Lowest level of a dodecomino with free, hard and attractive walls

A B · ·
C D E ·
F G H ·
I J K L

In the union of these 12 unit squares, a particle has the energy ∫|∇ψ|² + ∮αψ², so that ∂ψ/∂n + αψ = 0 on the boundary. Here α = −1.5 along the bottom of IJKL; α = ∞ (hard, ψ = 0) along the left of ACFI and the top of L; and α = 0 (free, or Neumann) on every other wall. Bound the lowest eigenvalue λ, in the continuum, and decide its sign. Also bound s = ∫ψ² over the wall with α = −1.5, for the normalized ground state.

Bounds are rounded outwards (lower ones down, upper ones up). Gaps and the bounds on s come from the printed numbers.

Along a straight run of squares, the energy per unit probability is at least the lowest level of an interval with the same length and end coefficients.

direction | runs | length | α at the ends | level ≥
along x | AB | 2 | 0, ∞ | 0.616
along x | CDE, FGH | 3 | 0, ∞ | 0.274
along x | IJKL | 4 | 0, ∞ | 0.154
along y | ACFI, BDGJ | 4 | −1.5, 0 | −2.251
along y | EHK | 3 | −1.5, 0 | −2.252
along y | L | 1 | −1.5, ∞ | −1.659

No square's two runs are cheaper than K's, so slicing gives λ ≥ −2.098.

From above, try a piecewise bilinear ψ with these corner values:

 0  0  0  ·  ·
 0  0  0  0  ·
 0  0  0  1  ·
 0  2  4  0  0
 0 11 17 20 20

Summed over A to L, ∫|∇ψ|² = (0 + 0 + 0 + 0 + 4 + 16 + 64 + 52 + 456 + 838 + 1684 + 2400)/6 = 919 and ∫ψ² = (0 + 0 + 0 + 0 + 4 + 16 + 112 + 76 + 588 + 3016 + 4612 + 4800)/36 = 1102/3. The integral of ψ² is 2947/3 where α = −1.5. So λ ≤ −3327/2204 ≤ −1.509.

Hersch's method gives each shared edge its own number p, and adds p∫ψ² over that edge to the energy on one side and −p∫ψ² on the other, which changes nothing in total. Each square then separates into intervals with these Robin coefficients at their ends (α at walls), and λ is at least the lowest square's level. The table gives each interval's two coefficients and its ground state, with rounded constants and coordinates measured within the square, and adds up the exact levels, each rounded down.

square | x ends: ground state | y ends: ground state | level ≥
A | (∞, −0.92): sin(0.486x) | (−1.3, 0): cosh(1.45(1−y)) | 0.236 − 2.106 = −1.870
B | (0.92, 0): cos(0.834(1−x)) | (−1.47, 0): cosh(1.60(1−y)) | 0.695 − 2.548 = −1.853
C | (∞, −0.87): sin(0.616x) | (−1.49, 1.3): cosh(1.50(1−y) + 1.3) | 0.380 − 2.252 = −1.872
D | (0.87, −0.41): sin(0.299x + 0.33) | (−1.4, 1.47): sinh(1.40(1−y) + 1.8) | 0.089 − 1.948 = −1.859
E | (0.41, 0): cos(0.600(1−x)) | (−1.35, 0): cosh(1.49(1−y)) | 0.359 − 2.231 = −1.872
F | (∞, −0.87): sin(0.616x) | (−1.5, 1.49): cosh(1.50(1−y) + 2.8) | 0.380 − 2.252 = −1.872
G | (0.87, −0.22): cos(0.613x − 0.96) | (−1.49, 1.4): cosh(1.49(1−y) + 1.7) | 0.375 − 2.235 = −1.860
H | (0.22, 0): cos(0.453(1−x)) | (−1.43, 1.35): cosh(1.43(1−y) + 1.7) | 0.204 − 2.060 = −1.856
I | (∞, −0.87): sin(0.616x) | (−1.5, 1.5): exp(−1.5y) | 0.380 − 2.250 = −1.870
J | (0.87, −0.21): cos(0.624x − 0.95) | (−1.5, 1.49): cosh(1.50(1−y) + 2.8) | 0.389 − 2.252 = −1.863
K | (0.21, 0.2): cos(0.630x − 0.32) | (−1.5, 1.43): cosh(1.50(1−y) + 1.8) | 0.396 − 2.262 = −1.866
L | (−0.2, 0): cosh(0.463(1−x)) | (−1.5, ∞): sinh(1.29(1−y)) | −0.215 − 1.659 = −1.874

Hence λ ≥ −1.874, set by L. Subdividing tightens this. Each row below uses the optimal p on its grid for the lower bound, and Rayleigh–Ritz with piecewise biquadratic functions for the upper one. The best trial state's kinetic energy is 3.04. Graded parts grow as 1:3:5:… from both ends.

parts per side | numbers p | functions | lower | upper | gap/kinetic energy | time
1 | 16 | 53 | −1.867 | −1.783 | 2.8% | 9 ms
2 equal | 80 | 203 | −1.856 | −1.806 | 1.6% | 20 ms
4 graded | 352 | 791 | −1.840 | −1.817 | 0.76% | 50 ms
8 graded | 1472 | 3119 | −1.8311 | −1.8215 | 0.32% | 0.2 s
16 graded | 6016 | 12383 | −1.8270 | −1.8230 | 0.13% | 0.8 s

The attraction pulls λ below zero, which the bilinear trial state is the first to prove.

If α = −1.5 is changed to β, the old ground state shows that the new level is at most −1.8230 + (β + 1.5)s.

β | lower | upper | hence
−2.25 | −4.7869 | −4.7846 | s ≤ 3.96
−1.65 | −2.3356 | −2.3308 | s ≤ 3.42
−1.35 | −1.3644 | −1.3576 | s ≥ 3.05
−0.75 | 0.0040 | 0.0158 | s ≥ 2.43

The best biquadratic trial state has s = 3.24.